Onsager's bound for Ba¹³⁺

In atomic units and in the continuum, 43 electrons around a fixed charge 56 have H = Σ (pᵢ²/2 − 56/rᵢ) + Σ 1/rᵢⱼ, with 903 pairs. Bound the lowest energy E.

Final and intermediate bounds are rounded outwards (lower ones down, upper ones up), with their coefficients rounded in the safe direction. Gaps and percentages come from the printed numbers.

1. Bare shells. The repulsion is positive and can be dropped. The levels −1568/n², with 2n² places each, fill as 2, 8, 18, 15, so E ≥ −1568·(2 + 8/4 + 18/9 + 15/16) = −10878.

2. Screened shells. Let v = δ/(e^(δr) − 1). Lowering the centrifugal 1/r² to v² + δv makes −56v solvable (Eckart), with levels −(56/n − nδ/2)²/2 for all ℓ < n. Once n²δ ≥ 112 a level counts as 0, which is higher. Their filled sum is at least
S = −(56 − δ/2)² − 4(28 − δ)² − 9(56/3 − 3δ/2)² − (15/2)(14 − 2δ)² = −10878 + 1204δ − 109δ²/2.
A cloud with potential Q(1/r − v) turns p²/2 − 56/r into Q/56 of the screened operator plus 1 − Q/56 of the bare one, and each is filled separately.

3. Onsager's inequality. The kernel (1 − e^(−μr))/r < 1/r is positive definite, and completing its square about a potential u(r)/r with u(0) = 0 gives Σ 1/rᵢⱼ ≥ Σ u(rᵢ)/rᵢ − ½∫(u′² + u″²/μ²)dr − 43μ/2. For u = Q(1 − rv) the integral term is Q²(δ + δ³/(5μ²))(15 − π²)/36, and (15 − π²)/36 < 1/7. The best μ/δ is near (4Q²/1505)^(1/3). Here and below, the rows show the best Q from a scan of integers, and a few others.
Q = 21, μ = 1.1δ: E ≥ (3/8)S − (5/8)·10878 − (441/7 + 441/(35·1.1²) + 43·1.1/2)δ ≥ −10878 + 354.4δ − 20.44δ², at least −9342 for δ = 8.7.
Q = 32, μ = 1.4δ: E ≥ (4/7)S − (3/7)·10878 − (1024/7 + 1024/(35·1.4²) + 43·1.4/2)δ ≥ −10878 + 496.6δ − 31.15δ², at least −8899 for δ = 8.
Q = 43, μ = 1.7δ: E ≥ (43/56)S − (13/56)·10878 − (1849/7 + 1849/(35·1.7²) + 43·1.7/2)δ ≥ −10878 + 605.5δ − 41.85δ², at least −8688 for δ = 7.2.
Q = 49, μ = 1.9δ: E ≥ (7/8)S − (1/8)·10878 − (2401/7 + 2401/(35·1.9²) + 43·1.9/2)δ ≥ −10878 + 650.6δ − 47.69δ², at least −8660 for δ = 6.8.

4. A trial state. For this bound, take the filling 1s² 2p⁶ 2s² 3d¹⁰ 3s² 3p⁶ 4f¹⁴ 4s¹, which needn't be the atom's own. Average over determinants and drop exchange. By Newton's theorem each pair repels by at most ⟨1/r⟩ of its later member, so each subshell sees a point charge Z* and can be hydrogenic. Within a nodeless one there is a further factor 1 − C(4n, 2n)/16ⁿ, at most 5/8 for 1s, 0.73 for 2p, 0.78 for 3d and 0.81 for 4f. Some combination of hydrogenic 1s, 2s, 3s and 4s is orthogonal to the 1s, 2s and 3s already chosen, and serves as 4s with energy at most −Z*²/32; likewise for 2s, 3s and 3p.
1s²: Z* = 56 − 5/16 = 55.6875, energy −2·55.6875²/2 ≤ −3101
2p⁶: Z* = 56 − 2 − 2.5·0.73 = 52.175, energy −6·52.175²/8 ≤ −2041
2s²: Z* = 56 − 8 − 0.5 = 47.5, energy −2·47.5²/8 ≤ −564
3d¹⁰: Z* = 56 − 10 − 4.5·0.78 = 42.49, energy −10·42.49²/18 ≤ −1003
3s²: Z* = 56 − 20 − 0.5 = 35.5, energy −2·35.5²/18 ≤ −140
3p⁶: Z* = 56 − 22 − 2.5 = 31.5, energy −6·31.5²/18 ≤ −330
4f¹⁴: Z* = 56 − 28 − 6.5·0.81 = 22.735, energy −14·22.735²/32 ≤ −226
4s¹: Z* = 56 − 42 = 14, energy −14²/32 ≤ −6.1
The sum is −7411.1, and rounding up, E ≤ −7411.

Result: −8660 ≤ E ≤ −7411. Relative to the trial state's total binding, 7411, the gaps are 46.8% (no repulsion) and 16.9% (Onsager). Screening with Q = 49 closes 64.0% of the first gap.

Uncertified slack: at Q = 49 and δ = 6.8 the true one-particle levels are 1s² −1406.5, 2s² −245.6, 2p⁶ −242.3, 3s² −52.7, 3p⁶ −49.9, 3d¹⁰ −43.8, 4s² −9.2, 4p⁶ −7.6, 4d⁷ −4.5. They sum to about −5696, against (7/8)S − (1/8)·10878 ≈ −5919, so step 2 loses 223. A numerical mean field with exchange gives −7829, which is 418 below the trial bound. That leaves 608 of the gap 1249 to Onsager's step and that estimate's own error.

Second case. Onsager's bound for Tb²²⁺. 43 electrons around a fixed charge 65 have H = Σ (pᵢ²/2 − 65/rᵢ) + Σ 1/rᵢⱼ, with 903 pairs.

1. Bare shells. The levels −4225/(2n²), with 2n² places each, fill as 2, 8, 18, 15, so E ≥ −(4225/2)·(2 + 8/4 + 18/9 + 15/16) = −468975/32 ≥ −14656.

2. Screened shells. Their filled sum is at least
S = −(65 − δ/2)² − 4(65/2 − δ)² − 9(65/3 − 3δ/2)² − (15/2)(65/4 − 2δ)² = −468975/32 + 2795δ/2 − 109δ²/2.

3. One kernel for everything. The kernel w = 1/r − v has a positive Fourier transform (Mathieu's inequality), and w(0) = δ/2. So the w-energy of 43 unit charges and a central −Q, self-energies included, isn't negative: Σ 1/rᵢⱼ ≥ QΣ w(rᵢ) − (43 + Q²)δ/4.
Q = 21: E ≥ (21/65)S − (44/65)·14656 − (43/4 + 441/4)δ ≥ −14656 + 330.5δ − 17.61δ², at least −13106 for δ = 9.4.
Q = 29: E ≥ (29/65)S − (36/65)·14656 − (43/4 + 841/4)δ ≥ −14656 + 402.5δ − 24.32δ², at least −12991 for δ = 8.3.
Q = 43: E ≥ (43/65)S − (22/65)·14656 − (43/4 + 1849/4)δ ≥ −14656 + 451.5δ − 36.06δ², at least −13243 for δ = 6.3.

4. Onsager's inequality. The kernel (1 − e^(−μr))/r < 1/r is positive definite, and completing its square about a potential u(r)/r with u(0) = 0 gives Σ 1/rᵢⱼ ≥ Σ u(rᵢ)/rᵢ − ½∫(u′² + u″²/μ²)dr − 43μ/2. The best μ/δ is near (4Q²/1505)^(1/3).
Q = 21, μ = 1.1δ: E ≥ (21/65)S − (44/65)·14656 − (441/7 + 441/(35·1.1²) + 43·1.1/2)δ ≥ −14656 + 354.4δ − 17.61δ², at least −12873 for δ = 10.
Q = 32, μ = 1.4δ: E ≥ (32/65)S − (33/65)·14656 − (1024/7 + 1024/(35·1.4²) + 43·1.4/2)δ ≥ −14656 + 496.6δ − 26.84δ², at least −12360 for δ = 9.3.
Q = 43, μ = 1.7δ: E ≥ (43/65)S − (22/65)·14656 − (1849/7 + 1849/(35·1.7²) + 43·1.7/2)δ ≥ −14656 + 605.5δ − 36.06δ², at least −12115 for δ = 8.4.
Q = 49, μ = 1.9δ: E ≥ (49/65)S − (16/65)·14656 − (2401/7 + 2401/(35·1.9²) + 43·1.9/2)δ ≥ −14656 + 650.6δ − 41.09δ², at least −12081 for δ = 7.9.

5. A trial state.
1s²: Z* = 65 − 5/16 = 64.6875, energy −2·64.6875²/2 ≤ −4184
2p⁶: Z* = 65 − 2 − 2.5·0.73 = 61.175, energy −6·61.175²/8 ≤ −2806
2s²: Z* = 65 − 8 − 0.5 = 56.5, energy −2·56.5²/8 ≤ −798
3d¹⁰: Z* = 65 − 10 − 4.5·0.78 = 51.49, energy −10·51.49²/18 ≤ −1472
3s²: Z* = 65 − 20 − 0.5 = 44.5, energy −2·44.5²/18 ≤ −220
3p⁶: Z* = 65 − 22 − 2.5 = 40.5, energy −6·40.5²/18 ≤ −546
4f¹⁴: Z* = 65 − 28 − 6.5·0.81 = 31.735, energy −14·31.735²/32 ≤ −440
4s¹: Z* = 65 − 42 = 23, energy −23²/32 ≤ −16
The sum gives E ≤ −10482.

Result: −12081 ≤ E ≤ −10482. Relative to the trial state's total binding, 10482, the gaps are 39.8% (no repulsion), 23.9% (Onsager, one kernel) and 15.3% (Onsager). Screening with Q = 49 closes 61.7% of the first gap.

Uncertified slack: at Q = 49 and δ = 7.9 the true one-particle levels are 1s² −1924.8, 2s² −358.0, 2p⁶ −354.2, 3s² −93.2, 3p⁶ −89.8, 3d¹⁰ −82.8, 4s² −26.7, 4p⁶ −24.6, 4d⁷ −20.2. They sum to about −8586, against (49/65)S − (16/65)·14656 ≈ −8897, so step 2 loses 311. A numerical mean field with exchange gives −11029, which is 547 below the trial bound. That leaves 741 of the gap 1599 to Onsager's step and that estimate's own error.